The one-dimensional exponential model of H₅³⁺

Two electrons on a continuous line repel by w(r) = exp(−r/3), in atomic units. Fixed nuclei of charges 1, 1, 1, 1 and 1 at x = −5, −2.5, 0, 2.5 and 5 attract each with v(x) = −exp(−|x + 5|/3) − exp(−|x + 2.5|/3) − exp(−|x|/3) − exp(−|x − 2.5|/3) − exp(−|x − 5|/3). E is the lowest triplet, and E′ the second triplet. Nuclear repulsion is not included.

Bounds, including those on v, orbital energies and Onsager's cost, are rounded outwards (lower ones down, upper ones up). Gaps come from the printed numbers.

Cutting the line at ±11 with Neumann conditions can only lower E, and v ≥ −0.236 outside. With one or two electrons out there, their repulsion dropped and the rest bounded as below, the energy is at least −2.018 − 0.236 = −2.254 or −2 × 0.236 = −0.472. So a lower bound for |x| < 11 holds on the whole line, up to −2.254.

At the nuclei, v(0) = −exp(−5/3) − exp(−5/6) − 1 − exp(−5/6) − exp(−5/3) = −2.247, v(2.5) = −exp(−2.5) − exp(−5/3) − exp(−5/6) − 1 − exp(−5/6) = −2.140 and v(5) = −exp(−10/3) − exp(−2.5) − exp(−5/3) − exp(−5/6) − 1 = −1.741. Inside the cuts, orbitals 1 to 4 have energies of at least −2.018, −1.826, −1.624, −1.394. Dropping w gives E ≥ −2.018 − 1.826 = −3.844.

Onsager: w is positive definite, so the two electrons with countercharges 0.2, 0.5, 0.5, 0.5 and 0.2 at −5, −2.5, 0, 2.5 and 5 have energy ≥ 0, self-terms included. In place of their repulsion, v becomes −0.8 exp(−|x + 5|/3) − 0.5 exp(−|x + 2.5|/3) − 0.5 exp(−|x|/3) − 0.5 exp(−|x − 2.5|/3) − 0.8 exp(−|x − 5|/3), at a cost of ½(2 + 0.2² + 0.5² + 0.5² + 0.5² + 0.2²)w(0) + 0.7w(2.5) + 0.45w(5) + 0.2w(7.5) + 0.04w(10) ≤ 1.823. The new levels inside the cuts give E ≥ −1.131 − 1.037 − 1.823 = −3.991, worse than dropping w.

A preliminary trial state gives E ≤ −3.55. Bazley's inequality w ≥ P[P(w + c)⁻¹P]⁻¹P − c holds for any projection P and shift c > 0. If P keeps the orbital products with energy under the cutoff −3.55 + c, all others stay at or above −3.55, and a finite matrix gives the bound. For the orbitals (1,2) alone, ⟨w⟩ ≈ 0.469 − 0.132 ≈ 0.337 would become 1/2.605 − 0.1 ≈ 0.284 at c = 0.1. The cutoff −3.45 keeps (1,2) and (1,3), where 1/(w + 0.1) ≈ [[2.605, 0], [0, 2.499]]. From unrounded entries and orbital energies, H becomes [[−3.559, 0], [0, −3.341]], which gives −3.559. The final trial state's main configurations in the first eight orbitals have these uncertified weights.
orbitals | energy | in that matrix's lowest state | in the final trial state
(1,2) | −2.018 − 1.826 = −3.844 | 1.0000 | 0.8820
(2,3) | −1.826 − 1.624 = −3.450 | left out | 0.0939
(1,4) | −2.018 − 1.394 = −3.412 | left out | 0.0237
(3,4) | −1.624 − 1.394 = −3.018 | left out | 0.0002
all others | – | under 0.0005 | 0.0002

Rayleigh–Ritz with walls at ±11 gives upper bounds, and gaps are relative to w's effect, 0.288.
c | cutoff | Neumann states | lower | upper | gap | time
0.1 | −3.45 | 2 | −3.559 | −3.505 | 19% | 20 ms
0.7 | −2.85 | 9 | −3.55636 | −3.55623 | 0.045% | 20 ms
1.5 | −2.05 | 27 | −3.556320 | −3.556290 | 0.010% | 30 ms
3 | −0.55 | 79 | −3.5563108 | −3.5563039 | 0.0024% | 30 ms
Neumann cuts at ±6 give −3.576 inside and −3.267 outside, and walls there give −3.542. Neumann cuts at ±8 give −3.557 inside and −2.659 outside, and walls there give −3.556. Altogether −3.5563108 ≤ E ≤ −3.5563039.

The same method encloses the other state.
state | bound without w (inside the cuts) | main orbitals and weight | lower | upper | minus E
second triplet | −3.642 | (1,3), 88% | −3.3382300 | −3.3382213 | [0.2180739, 0.2180895]

Moving the five nuclei gives:
spacings | nuclear repulsion | that plus E | E′ − E
1.5, 1.5, 1.5, 1.5 | 4w(1.5) + 3w(3) + 2w(4.5) + w(6) = 4.1114 | [−0.47424, −0.47423] | [0.38291, 0.38293]
2, 2, 2, 2 | 4w(2) + 3w(4) + 2w(6) + w(8) = 3.1846 | [−0.83825, −0.83824] | [0.28306, 0.28308]
2.5, 2.5, 2.5, 2.5 | 4w(2.5) + 3w(5) + 2w(7.5) + w(10) = 2.50486363 | [−1.0514472, −1.0514402] | [0.2180739, 0.2180895]
3, 3, 3, 3 | 4w(3) + 3w(6) + 2w(9) + w(12) = 1.9954 | [−1.17932, −1.17931] | [0.17509, 0.17511]
4, 4, 4, 4 | 4w(4) + 3w(8) + 2w(12) + w(16) = 1.3043 | [−1.30136, −1.30135] | [0.12666, 0.12668]
The total falls at each step outwards.